Seven quantum particles joined as a network of 11 bonds: bounds from springs

Seven distinguishable particles of mass 1 move in the three-dimensional continuum at zero total momentum. They are bonded along 12, 15, 16, 23, 26, 27, 34, 36, 45, 46, 56, and H = Σpᵢ²/2mᵢ + Σ_bonds v(r), with ħ = 1. Bound the ground-state energy E for v = −1/√r and v = r⁶.

Bounds are rounded outwards (lower ones down, upper ones up), and the constants in their formulas in the safe direction. Percentages come from the printed numbers.

If the kinetic energy is at least Σap², with each p conjugate to its bond, then E is at least the sum of the lowest levels e(a) of ap² + v. The naive split divides each particle's 1/2m equally among its bonds. Any springs kr²/2 on the bonds give a split that wastes nothing: if their ground state has ⟨r²⟩ = (3/2)D on a bond, then a = kD²/2 and p = Σₗ⟨rₗ·r⟩pₗ/⟨r²⟩ (optimized Hall–Post). In the tables D, a and e are rounded down in turn, and sums count each bond of a row. For k = 1 the normal modes' z = ω² solve (z² − 7z + 11)(z⁴ − 15z³ + 76z² − 145z + 77) = 0, and are 0.849, 2.38, 2.86, 4.62, 5.21, 6.08, so Σω = ΣD ≈ 11.05.
bonds | naive a | D | a
12, 23 | 1/6 + 1/8 = 7/24 | 1.00545 | 0.50546
15, 34 | 1/6 + 1/6 = 1/3 | 1.03060 | 0.53106
16, 36 | 1/6 + 1/10 = 4/15 | 0.93518 | 0.43728
26 | 1/8 + 1/10 = 9/40 | 0.90783 | 0.41207
27 | 1/8 + 1/2 = 5/8 | 1.30294 | 0.84882
45 | 1/6 + 1/6 = 1/3 | 1.03161 | 0.53210
46, 56 | 1/6 + 1/10 = 4/15 | 0.93445 | 0.43659

For v = −1/√r, scaling gives e(a) ≥ −0.438042/a^(1/3). The best springs obey k ∝ 1/D^(5/4), solved by iteration (0.06 s) and rounded.
bond | naive e | e at k = 1 | tuned k | D | a | e
12 (×2) | −0.6606 | −0.5500 | 0.85 | 1.0802 | 0.4959 | −0.5535
15 (×2) | −0.6318 | −0.5410 | 0.82 | 1.1089 | 0.5041 | −0.5504
16 (×2) | −0.6806 | −0.5772 | 0.97 | 0.9715 | 0.4577 | −0.5685
26 | −0.7203 | −0.5887 | 1 | 0.9466 | 0.4480 | −0.5725
27 | −0.5124 | −0.4627 | 0.39 | 2.0187 | 0.7946 | −0.4730
45 | −0.6318 | −0.5406 | 0.82 | 1.1119 | 0.5068 | −0.5495
46 (×2) | −0.6806 | −0.5775 | 0.96 | 0.9763 | 0.4575 | −0.5685
Summing over bonds gives E ≥ −7.1717 (naive), −6.0834 (k = 1) and −6.0768 (tuned k). Parabolas α + 0.0488 kr²/2 that touch v lie above it, so envelope theory gives Σα + (3/2)Σω ≤ −8.3347 + 15.0902 × √0.0488, and E ≤ −5.0011. A Gaussian with variances sD has ⟨H⟩ ≤ 3.7726/s − 9.2573/s^(1/4), so E ≤ −5.8993 at s = 1.92. Write it as exp(−ρ²/4s). Any function of this hyperradius ρ sees at most −0.83836∇² − 18.730/√ρ in 18 dimensions, the operator that reproduces those terms, so E ≤ −5.9315.
Thus −6.0768 ≤ E ≤ −5.9315. Relative to the best upper bound, the three splits fall short by 21%, 2.6% and 2.4%, and the envelope misses by 16%. Tuning the springs closes 4% of the gap left at k = 1.

For v = r⁶, scaling gives e(a) ≥ 4.33859 a^(3/4). The best springs obey k ∝ D², solved by iteration (0.06 s) and rounded.
bond | naive e | e at k = 1 | tuned k | D | a | e
12 (×2) | 1.721 | 2.6008 | 0.77 | 1.15724 | 0.51559 | 2.6398
15 (×2) | 1.903 | 2.6990 | 0.8 | 1.17673 | 0.55387 | 2.7855
16 (×2) | 1.609 | 2.3330 | 0.7 | 1.10114 | 0.42437 | 2.2811
26 | 1.417 | 2.2313 | 0.66 | 1.07611 | 0.38214 | 2.1087
27 | 3.049 | 3.8367 | 1 | 1.31773 | 0.86820 | 3.9022
45 | 1.903 | 2.7029 | 0.8 | 1.17723 | 0.55434 | 2.7872
46 (×2) | 1.609 | 2.3302 | 0.69 | 1.09891 | 0.41662 | 2.2498
Summing over bonds gives E ≥ 20.053 (naive), 28.6969 (k = 1) and 28.7105 (tuned k). Parabolas α + 4.84 kr²/2 that touch v lie below it, so envelope theory gives Σα + (3/2)Σω ≥ −10.653 + 14.539 × √4.84, and E ≥ 21.332. A Gaussian with variances sD has ⟨H⟩ ≤ 3.6348/s + 1769.2 s³, so E ≤ 29.959 at s = 0.162. Functions of its hyperradius see at most −0.80774∇² + 0.22339 ρ⁶ in 18 dimensions, so E ≤ 29.597.
Thus 28.7105 ≤ E ≤ 29.597. Relative to the best upper bound, the three splits fall short by 32%, 3.0% and 3.0%, and the envelope misses by 28%. Tuning the springs closes 2% of the gap left at k = 1.